Bounds on the addition energy of a pentagonal prism in the Hubbard model

The 10 sites have one orbital each, and the 15 bonds are 1–2–3–4–5, 6–7–8–9–10, 1–5, 1–6, 2–7, 3–8, 4–9, 5–10 and 6–10. The Hamiltonian is H = −t Σ hᵢⱼ + U Σ nᵢ↑nᵢ↓, where hᵢⱼ = Σσ (c†ᵢσ cⱼσ + h.c.) hops along a bond. Here t = −1 and U = 8, so energies are in units of |t|.

E(N) is the lowest energy of this finite lattice model with N electrons and any spin. We bound Δ = E(9) + E(7) − 2E(8).

Bounds are rounded outwards (lower ones down, upper ones up). Differences and percentages come from the printed numbers.

The one-electron levels are −2.618 (twice), −0.618 (twice), −0.382 (twice), 1, 1.618 (twice) and 3, so eight free electrons close a shell below a gap of 0.236.

energy | N = 7 | N = 8 | N = 9 | second difference
free electrons | −12.326 | −12.944 | −13.326 | 0.236
least interaction energy | 0 | 0 | 0 | 0
best determinant found (upper bounds) | −6.683 | −5.569 | −4.498 | −0.043
Lanczos vector (upper bounds) | −8.173 | −7.292 | −5.902 | 0.509

The Lanczos vectors have spins 3/2, 0 and 1/2. To prove Δ > 0, lower bounds on E(7) and E(9) must add up to more than 2×(−7.292) = −14.584. For each N we minimize ⟨H⟩ over moments for which ⟨A†B⟩ is a positive semidefinite matrix and ⟨A†(Σnᵢ − N)⟩ = 0, averaging over the 20 permutations of the sites that preserve H, and verify the dual solution in interval arithmetic. For N = 7 and 9 every multiplet has a member with total Sᶻ = ½, so that is fixed too. Rung 0 draws A and B from 1, cᵢσ, nᵢ, nᵢ↑nᵢ↓, cᵢ↑cᵢ↓ and the spins Sᵢ, and each later rung adds a family, all together with adjoints, spin-rotated images and i ↔ j.

rung | added | most moments | seconds | E(7) ≥ | E(8) ≥ | E(9) ≥ | Δ ≥ | Δ ≤
0 | – | 53 | 0.1 | −12.327 | −12.945 | −13.327 | −11.070 | 11.815
1 | nᵢ↓cᵢ↑ on the 10 sites | 73 | 0.1 | −10.359 | −9.817 | −8.186 | −3.961 | 5.559
2 | Sᶻᵢcⱼ↑ + S⁻ᵢcⱼ↓ on the 15 bonds | 179 | 0.4 | −9.269 | −8.464 | −7.133 | −1.818 | 2.853
3 | Sᶻᵢcₖ↑ + S⁻ᵢcₖ↓ on the 20 pairs i, k two bonds apart | 439 | 1.9 | −8.992 | −8.245 | −6.885 | −1.293 | 2.415
4 | Sᶻᵢ(nⱼ↓ − ½)cⱼ↑ + S⁻ᵢ(nⱼ↑ − ½)cⱼ↓ on the 15 bonds | 683 | 6.4 | −8.880 | −8.058 | −6.679 | −0.975 | 2.041
5 | Sᵢ×Sⱼ on the 15 bonds | 701 | 4.8 | −8.880 | −8.058 | −6.679 | −0.975 | 2.041
6 | c†ᵢσ cⱼσ′ and cᵢσ cⱼσ′ on the 15 bonds | 870 | 6.7 | −8.818 | −7.991 | −6.630 | −0.864 | 1.907
7 | nᵢcⱼ↑ on the 15 bonds | 1169 | 14 | −8.750 | −7.899 | −6.571 | −0.737 | 1.723

No rung decides the sign of Δ, which the trial states put at 0.509. The last brackets on the three energies are 0.577, 0.607 and 0.669 wide, which makes that on Δ 2.460 wide, or 483% of the trial states' |Δ|.

Rung 7 gives these bounds when it is told less about the sector.

rung 7 with | E(7) ≥ | E(8) ≥ | E(9) ≥ | Δ ≥ | Δ ≤
no condition on Sᶻ | −8.756 | −7.899 | −6.593 | −0.765 | 1.723
only ⟨Σnᵢ⟩ = N | −8.757 | −7.901 | −6.595 | −0.768 | 1.727

These are some of the last rung's uncertified moments, with the symmetry-averaged trial states' in brackets.

moment | N = 7 | N = 8 | N = 9
⟨n₁⟩ | 0.700 (0.700) | 0.800 (0.800) | 0.900 (0.900)
Σ⟨nᵢ↑nᵢ↓⟩ | 0.162 (0.181) | 0.250 (0.273) | 0.349 (0.342)

Around other electron numbers, rung 7 gives:

N | E(N) ≥ | E(N) ≤ | Δ ≥ | trial Δ | Δ ≤
4 | −9.066 | −9.015 | – | – | –
5 | −9.170 | −8.895 | −0.403 | 0.077 | 0.627
6 | −9.127 | −8.698 | −0.524 | 0.328 | 1.186
7 | −8.750 | −8.173 | −0.680 | 0.356 | 1.510
8 | −7.899 | −7.292 | −0.737 | 0.509 | 1.723
9 | −6.571 | −5.902 | −0.489 | 0.358 | 1.696
10 | −4.394 | −4.154 | 3.194 | 4.471 | 4.951
11 | 1.457 | 2.065 | −0.764 | −0.118 | 1.098
12 | 7.760 | 8.166 | – | – | –